Bounds on ground-state correlations in the Hubbard model on the two-leg ladder at n = 1

Spin-½ electrons move on an infinite one-dimensional lattice with sites A and B in each cell. Each cell's bonds, with the far end's cell offset in brackets, are of two types:
  α (legs): A–A(1), B–B(1)
  β (rungs): A–B
Each site has three bonds.

  H = −Σ_bonds t T_ij + Σ_sites (U/2) q_i²,

with T_ij = Σ_σ (c†_iσ c_jσ + h.c.) and q_i = n_i − 1. Here t = 1 and U = 10. There is n = 1 electron per site, and e is the ground-state energy per site. What can be proved about ⟨q(A0)²⟩ and ⟨S(A0)·S(B0)⟩, with S_i the spin at i, and about other local means, in any ground state averaged over the translations and point symmetries of H? Sites are named by position, so B1 is site B of cell 1.

Bounds and proved ranges are rounded outwards (lower ends down, upper ends up). Percentages and ratios come from the printed numbers.

Averaging also over spin rotations and the particle–hole symmetry changes none of the means bounded here. The state's expectation values (moments) have the given density, and obey four more kinds of constraint. Minimizing and maximizing a mean over all symmetric moments that do so is a semidefinite program, whose dual certifies the range.

Positivity: ⟨O†O⟩ ≥ 0 for every O on one bond, and for all linear combinations of the following. Operators are taken from windows: those of radius 0 to 5, counted in bonds, around the site A0 hold 1, 4, 8, 12, 16 and 20 sites. The largest supplies c_i; b_i. That of radius 3 supplies S_i; {n_i, n_i²}; c_i c_i; c†_i c_j; c_i c_j; q_i c_j; S_i c_j; c†_i c_j c_j; S_i S_j. Here a pair i, j is a bond; b_iσ = (2n_i,−σ − 1)c_iσ. Adjoints and all spin components are included. Positivity is also imposed for all O on the sites A0 B0 A1 B1. These involve 749 moments and give e ≥ −0.3880.

Energy: a ground state lies below every trial state. Uncorrelated sites, filled at random so as to minimize just the on-site terms, have energy 0. A Hartree–Fock state in a doubled cell (local spins up to 0.47, hardly any net spin) gives e ≤ −0.2904. Matrix-product states of bond dimension 16, 40 and 100 give e ≤ −0.3396, −0.3518 and −0.3524. So the moments' energy is held below −0.3524.

Stationarity: ⟨[H, O]⟩ = 0 for every number-conserving O. A search among O of low degree gave eleven independent equations with no new moments, raising the bound to −0.3875. Examples follow. We write P_ij = c†_i↑ c†_i↓ c_j↓ c_j↑ + h.c., X_ij = Σ_σ (c†_iσ c_jσ + h.c.)(n_i,−σ − ½), Y_ij = Σ_σ (c†_iσ c_jσ + h.c.)(n_i,−σ − n_j,−σ)², S_ij = ½ c†_i σ c_j + h.c. (σ being the Pauli matrices) and R_kij = c†_k↑ c†_k↓ (c_i↓ c_j↑ + c_j↓ c_i↑) + h.c.
O = Σ_σ (n_i,−σ − ½) c†_iσ c_jσ − h.c., with i = A2, j = A1, gives after merging equivalent terms
  −1 + 2⟨q(A1)²⟩ − ⟨q(A1) q(A2)⟩ + 4⟨S(A1)·S(A2)⟩ + 2⟨P(A1,A2)⟩ + 5⟨Y(A1,A2)⟩ + ⟨X(A1,B2)⟩ + ⟨X(A0,A2)⟩ − 0.5⟨q(A2) T(A1,B2)⟩ + 2⟨S(A2)·S(A1,B2)⟩ + ⟨R(A2,A1,B2)⟩ − 0.5⟨q(A2) T(A1,A3)⟩ + 2⟨S(A2)·S(A1,A3)⟩ + ⟨R(A2,A1,A3)⟩ = 0.
From the best trial state's unrounded means these terms are about −1.00, 0.12, 0.02, −1.34, 0.04, 2.08, 0.03, 0.01, 0.02, −0.0007, 0.04, 0.02, −0.08 and 0.04, which cancel to two decimals. Without stationarity, the moments found at the lowest and highest ⟨q(A0)²⟩ make it −0.86 and 0.80.
O = Σ_σ (n_i,−σ − ½) c†_iσ c_jσ − h.c., with i = B0, j = A0, gives after merging equivalent terms
  −1 + 2⟨q(A0)²⟩ − ⟨q(A0) q(B0)⟩ + 4⟨S(A0)·S(B0)⟩ + 2⟨P(A0,B0)⟩ + 5⟨Y(A0,B0)⟩ + 2⟨X(A0,B1)⟩ − ⟨q(B0) T(A0,B1)⟩ + 4⟨S(B0)·S(A0,B1)⟩ + 2⟨R(B0,A0,B1)⟩ = 0.
From the best trial state's unrounded means these terms are about −1.00, 0.12, 0.02, −1.50, 0.04, 2.13, 0.07, 0.04, −0.001 and 0.08, which cancel to two decimals. Without stationarity, the moments found at the lowest and highest ⟨q(A0)²⟩ make it −0.78 and 0.63.

Stability: the state is a ground state of H − μN for some chemical potential μ, so ⟨O†[H − μN, O]⟩ ≥ 0. This is imposed for linear combinations of one-site operators from the window of radius 3. Particle–hole symmetry allows μ = 0, so they may add or remove particles. For Hermitian O it is the sum rule ⟨[O, [H, O]]⟩ ≥ 0:
  O = q(A0) gives ⟨T(A0,B0)⟩ + 2⟨T(A0,A1)⟩ ≥ 0.

The table has the proved ranges as constraints are added, and then as some are weakened again.
constraints | ⟨q(A0)²⟩ | ⟨S(A0)·S(B0)⟩ | seconds
single bonds and energy | 0.0038 to 0.5286 | −0.748 to 0.248 | <0.1
positivity and energy | 0.0345 to 0.1143 | −0.604 to 0.007 | 6
+ stationarity | 0.0555 to 0.0942 | −0.601 to 0.002 | 7
+ stability | 0.0555 to 0.0941 | −0.601 to 0.002 | 7
all four, with the mean-field ceiling −0.2904 | 0.0428 to 0.1183 | −0.702 to 0.201 | 6
no energy ceiling | 0.0000 to 0.1463 | −0.712 to 0.250 | 5
no energy ceiling and no stability | 0.0000 to 1.0000 | −0.712 to 0.250 | 4
For ⟨q(A0)²⟩, stationarity narrows the range by 52%. With no ceiling it is 3.8 times as wide, and there stability cuts 85% of the range. For ⟨S(A0)·S(B0)⟩, stationarity narrows the range by 1.3%. With no ceiling it is 1.6 times as wide.

With all constraints, the proved ranges are these, beside uncertified values.
mean | bonds apart | proved range | best trial state | mean field
⟨q(A0)²⟩ | 0 | 0.0555 to 0.0941 | 0.0613 | 0.0545
⟨T(A0,B0)⟩ | 1 | 0.209 to 0.623 | 0.441 | 0.370
⟨T(A0,A1)⟩ | 1 | 0.346 to 0.614 | 0.438 | 0.378
⟨S(A0)·S(B0)⟩ | 1 | −0.601 to 0.002 | −0.374 | −0.236
⟨S(A0)·S(A1)⟩ | 1 | −0.434 to −0.179 | −0.336 | −0.236
⟨S(A0)·S(B1)⟩ | 2 | −0.043 to 0.228 | 0.190 | 0.223
⟨S(A0)·S(A2)⟩ | 2 | −0.247 to 0.250 | 0.143 | 0.223
⟨S(A0)·S(B2)⟩ | 3 | −0.457 to 0.250 | −0.151 | −0.223
⟨q(A0) q(B0)⟩ | 1 | −0.039 to 0.004 | −0.019 | −0.017
⟨q(A0) q(A1)⟩ | 1 | −0.039 to −0.008 | −0.019 | −0.018
⟨q(A0) q(B1)⟩ | 2 | −0.021 to 0.019 | −0.001 | −0.001
⟨q(A0) q(A2)⟩ | 2 | −0.023 to 0.021 | −0.001 | −0.0001
⟨q(A0) q(B2)⟩ | 3 | −0.023 to 0.023 | −0.0002 | −0.00006
⟨P(A0,B0)⟩ | 1 | 0.000 to 0.035 | 0.019 | 0.017
⟨P(A0,A1)⟩ | 1 | 0.010 to 0.035 | 0.019 | 0.018
⟨P(A0,B1)⟩ | 2 | −0.020 to 0.017 | −0.001 | −0.001

The sign of the spin correlation is antiferromagnetic for ⟨S(A0)·S(A1)⟩, and left open for ⟨S(A0)·S(B0)⟩, ⟨S(A0)·S(B1)⟩, ⟨S(A0)·S(A2)⟩ and ⟨S(A0)·S(B2)⟩. The ranges exclude the mean-field value of ⟨q(A0)²⟩. The energy itself is known to 10% of the 0.3524 gained over the uncorrelated sites: −0.3875 ≤ e ≤ −0.3524.